Magnetization steps of spins 1 on a ring of 5 diamonds

All 15 sites have spin s = 1. H = Σ J Sᵢ·Sⱼ over 25 bonds:
J = 1 on the path 1–2–…–15, 1–3, 1–14, 1–15, 2–4, 4–6, 5–7, 7–9, 8–10, 10–12, 11–13, 13–15
Bound the lowest energy E(S) of each total spin. With M the total Sᶻ, which M are provably the ground state's in H − hM?

Bounds on E(S) are rounded outwards (lower ones down, upper ones up). Gaps, steps and percentages come from the printed numbers.

The polarized state has E(15) = 25×1 = 25. A magnon Σ uᵢS⁻ᵢ lowers this by ε if εuᵢ = Σⱼ J sⱼ(uᵢ − uⱼ). Here Σⱼ J sⱼ is 4 on {1,4,7,10,13} and 3 on {2,3,5,6,8,9,11,12,14,15}, which leads to ε(ε − 4)⁵(ε − 6)(ε⁴ − 12ε³ + 46ε² − 60ε + 20)² = 0. The largest ε is 6. With each spin split into 2s spins 1/2, magnons are bosons whose hard cores and SᶻSᶻ repulsion (J > 0) only raise the energy, so E(15 − k) ≥ 25 − 6k, and ε is the saturation field. A mode with this ε has u = 2 on {1,4,7,10,13} and −1 on {2,3,5,6,8,9,11,12,14,15}.

For S = 5, split H − M into solvable pieces and their symmetry images, whose minima add up to a lower bound. S(A) sums the spins on the sites A, and a ⊗ b → c gives the sizes of two spins and of their sum. M′ is a piece's own M:
  0.5 S₁·S(2,3,14,15) is least at 1 ⊗ 4 → 3: 0.5×(−5) = −2.5 [5 images]
  0.25 S(1,2,3)² − 0.5M′ is least at spin 0: 0.25×0 − 0.5×0 = 0 [10 images]
Bonds in several pieces get their full J: 2×0.5 = 1 on 1–2, 2–3 (and bonds equivalent by symmetry). The pieces' fields total 2×0.5 = 1 on every site. Subtract the squares' s(s+1) terms, 15. The sum is −5×2.5 − 15 = −27.5, so at M = S, E(S) ≥ −27.5 + S.

A moment bound minimizes ⟨H⟩ requiring only ⟨O†O⟩ ≥ 0 for spin polynomials O of a given degree (at degree 3, scalars and vectors on connected sites), and that S² acts as S(S+1) in the moments used. From degree 2 it also uses two facts about a sector's lowest state: ⟨[H, Sᵢ·Sⱼ×Sₖ]⟩ = 0, and ⟨[O, [H, O]]⟩ ≥ 0 for O = Σ c Sᵢ·Sⱼ. At S = 5 the sizes are 8 (<0.1 s), 184 (0.2 s) and 449 (0.5 s) moments. Certified bounds on E(S), with the pieces retuned for each S:
S | multiplets | magnons ≥ | pieces ≥ | degree 1 ≥ | degree 2 ≥ | degree 3 ≥ | trial ≤
14 | 14 | 19.000 | 19.000 | 1.999 | 18.721 | 18.995 | 19.000
13 | 105 | 13.000 | 13.000 | −3.601 | 12.839 | 13.157 | 13.227
12 | 545 | 7.000 | 7.000 | −8.801 | 7.354 | 7.686 | 7.803
11 | 2170 | 1.000 | 1.000 | −13.601 | 2.268 | 2.614 | 2.759
10 | 6993 | −5.000 | −5.000 | −18.001 | −2.416 | −2.066 | −1.911
9 | 18,837 | −11.000 | −9.000 | −22.001 | −6.694 | −6.354 | −6.194
8 | 43,290 | −17.000 | −13.000 | −25.601 | −10.563 | −10.250 | −10.095
7 | 85,995 | −23.000 | −17.000 | −28.801 | −14.019 | −13.752 | −13.610
6 | 148,785 | −29.000 | −20.500 | −29.966 | −17.051 | −16.849 | −16.733
5 | 224,796 | −35.000 | −22.500 | −29.746 | −19.566 | −19.492 | −19.478
4 | 295,659 | −41.000 | −23.500 | −29.325 | −19.985 | −19.636 | −19.425
3 | 334,425 | −47.000 | −24.500 | −28.699 | −20.146 | −19.675 | −19.397
2 | 315,420 | −53.000 | −25.500 | −27.865 | −20.080 | −19.615 | −19.215
1 | 227,475 | −59.000 | −26.500 | −26.801 | −19.793 | −19.448 | −19.164
0 | 83,097 | −65.000 | −27.500 | −25.001 | −19.278 | −19.143 | −19.094

Relative to the spectrum's width, about 25 + 19.478 = 44.478, the worst gaps to the trial energies are 103% for magnons (at S = 0), 19% for pieces (at S = 0), 38% for degree 1 (at S = 14), 1.9% for degree 2 (at S = 2) and 0.90% for degree 3 (at S = 2).

M = S is lowest wherever its trial energy − hS is below the lower bound − hS′ of every other spin S′. That proves these steps below saturation:
  M = 5 between h = −19.478 + 19.636 = 0.158 and −16.849 + 19.478 = 2.629
  M = 6 between h = −16.733 + 19.492 = 2.759 and −13.752 + 16.733 = 2.981
  M = 7 between h = −13.61 + 16.849 = 3.239 and −10.25 + 13.61 = 3.36
  M = 8 between h = −10.095 + 13.752 = 3.657 and −6.354 + 10.095 = 3.741
  M = 9 between h = −6.194 + 10.25 = 4.056 and −2.066 + 6.194 = 4.128
  M = 10 between h = −1.911 + 6.354 = 4.443 and 2.614 + 1.911 = 4.525
  M = 11 between h = 2.759 + 2.066 = 4.825 and 7.686 − 2.759 = 4.927
  M = 12 between h = 7.803 − 2.614 = 5.189 and 13.157 − 7.803 = 5.354
  M = 13 between h = 13.227 − 7.686 = 5.541 and 19 − 13.227 = 5.773
  M = 14 between h = 19 − 13.157 = 5.843 and 25 − 19 = 6
The widest of these, at 1/3 of the full M, spans 41% of the saturation field. With the upper and lower bounds swapped, the same test shows that S = 0 and 1 are never lowest at any h ≥ 0. The table leaves M = 2, 3 and 4 undecided.